Gap of a frustration-free condensate with 4 modes

N bosons with annihilators a, b, c, d have the Hamiltonian H/N, where H = B₁†B₁ + B₂†B₂ + 3B₃†B₃ + 3B₄†B₄ + 3B₅†B₅ + 3B₆†B₆ and
B₁ = a² − c²
B₂ = 2ab − b²
B₃ = ac − cd
B₄ = bc − bd
B₅ = c² − d²
B₆ = cd − d²
Bound the least nonzero level Δ as N → ∞.

All bounds are rounded outwards (lower ones down, upper ones up). The percentage width comes from the printed bounds.

H is a sum of positive terms hᵢⱼ, one for each pair of particles. On monomials in the creation operators it acts by differentiation, and is an integer matrix. Two particles: H = [[2,0,−2,0,0], [0,3,0,−3,0], [−2,0,8,0,−6], [0,−3,0,6,−6], [0,0,−6,−3,12]] on a²,ac,c²,cd,d²; H = [[4,−4], [−2,2]] on ab,b²; H = [[3,−3], [−3,3]] on bc,bd; and H = 0 on any other pair. So a pair term has norm at most 17.532.

Upper bounds. A condensate φ on which every B vanishes has zero energy. Move one boson to an eigenvector of the weighted sum of ∇B∇Bᵀ/|φ|². That state is an eigenstate of H/N up to an error of order 1/√N, so each nonzero eigenvalue x is at least Δ. For example, by amplitudes a:b:c:d,
1:0:1:1 has [[7,0,−4,−3], [0,4,0,0], [−4,0,19,−15], [−3,0,−15,18]]/3, x(3x − 4)(3x² − 44x + 117) = 0, so Δ ≤ 4/3.
1:2:1:1 has [[23,−8,−4,−3], [−8,4,0,0], [−4,0,31,−27], [−3,0,−27,30]]/7, x(49x³ − 616x² + 1851x − 804) = 0, so Δ ≤ 0.5210.

Lower bounds. H² sums products of pair terms that coincide (≥ 0), share one particle (T) or are disjoint (R ≥ 0). If T + tR ≥ κH for n particles and some fixed t, averaging over the n-subsets of N particles gives T + tR(n − 3)/(N − 3) ≥ κH(N − 2)/(n − 2). For large N the left side is at most H², so Δ ≥ κ/(n − 2). For n = 3, κ is the least generalized eigenvalue away from the zero mode. On the classes of connected states on which H acts:
a³,a²c,a²d,ac²,acd,ad²,c³,c²d,cd²,d³: H = [[6,0,0,−2,0,0,0,0,0,0], [0,8,0,0,−3,0,−6,0,0,0], [0,0,2,0,0,0,0,−2,0,0], [−6,0,0,14,0,−6,0,−6,0,0], [0,−6,0,0,9,−6,0,0,−6,0], [0,0,0,−6,−3,12,0,0,0,0], [0,−2,0,0,0,0,24,0,−6,0], [0,0,−2,−6,0,0,0,20,−6,−18], [0,0,0,0,−3,0,−18,−6,24,−18], [0,0,0,0,0,0,0,−6,−6,36]], T = [[24,0,0,−20,0,0,0,12,0,0], [0,50,0,0,−24,0,−132,0,42,0], [0,0,0,12,0,0,0,−24,12,0], [−60,0,12,140,0,−36,0,−150,18,108], [0,−48,0,0,54,−18,144,36,−144,54], [0,0,0,−36,−9,0,0,36,18,0], [0,−44,0,0,24,0,384,0,−168,108], [36,0,−24,−150,18,36,0,354,−84,−540], [0,42,12,18,−72,18,−504,−84,522,−648], [0,0,0,36,9,0,108,−180,−216,918]], κ = −3.813
a²b,ab²,abc,abd,b³,b²c,b²d,bc²,bcd,bd²: H = [[10,−4,0,0,0,0,0,−2,0,0], [−4,10,0,0,−12,0,0,0,0,0], [0,0,10,−3,0,−4,0,0,−3,0], [0,0,−3,7,0,0,−4,0,0,0], [0,−4,0,0,6,0,0,0,0,0], [0,0,−2,0,0,8,−6,0,0,0], [0,0,0,−2,0,−6,8,0,0,0], [−2,0,0,0,0,0,0,14,−3,−6], [0,0,−3,0,0,0,0,−6,12,−12], [0,0,0,0,0,0,0,−6,−6,18]], T = [[64,−56,0,0,48,0,0,−28,6,0], [−56,104,0,0,−120,0,0,8,0,0], [0,0,66,−33,0,−48,36,18,−39,18], [0,0,−33,24,0,36,−36,0,9,0], [16,−40,0,0,48,0,0,0,0,0], [0,0,−24,18,0,60,−60,0,6,0], [0,0,18,−18,0,−60,60,0,0,0], [−28,8,9,0,0,0,0,114,−42,−36], [12,0,−39,9,0,12,0,−84,144,−180], [0,0,9,0,0,0,0,−36,−90,198]], κ = −4.303
That proves nothing.

Lower bounds on Δ as n grows. Knabe's version uses only the n-particle gap ε and the pair term's norm, and the other columns are κ/(n − 2):
n | largest matrix | gap ε of H ≥ | Knabe (ε − 17.532)/(n − 2) | t = 0 | t = 1 | t = 100 | seconds
3 | 10 | 0.1876 | none | fails (≈ −4.3) | fails (≈ −4.3) | fails (≈ −4.3) | 0.02
4 | 20 | 0.4107 | none | fails (≈ −2.5) | fails (≈ −2.0) | fails (≈ −1.1) | 0.02
5 | 35 | 0.6836 | none | fails (≈ −1.8) | fails (≈ −1.2) | fails (≈ −0.37) | 0.03
7 | 84 | 1.404 | none | fails (≈ −1.1) | fails (≈ −0.57) | 0.240 | 0.06
10 | 220 | 2.923 | none | fails (≈ −0.70) | fails (≈ −0.17) | 0.468 | 0.2

So 0.468 ≤ Δ ≤ 0.5210, a width of 10% of the upper bound. A worst state (uncertified) at n = 10, t = 100 has mean composition 14:53:16:17%, against 14.3:57.1:14.3:14.3% for the best condensate above.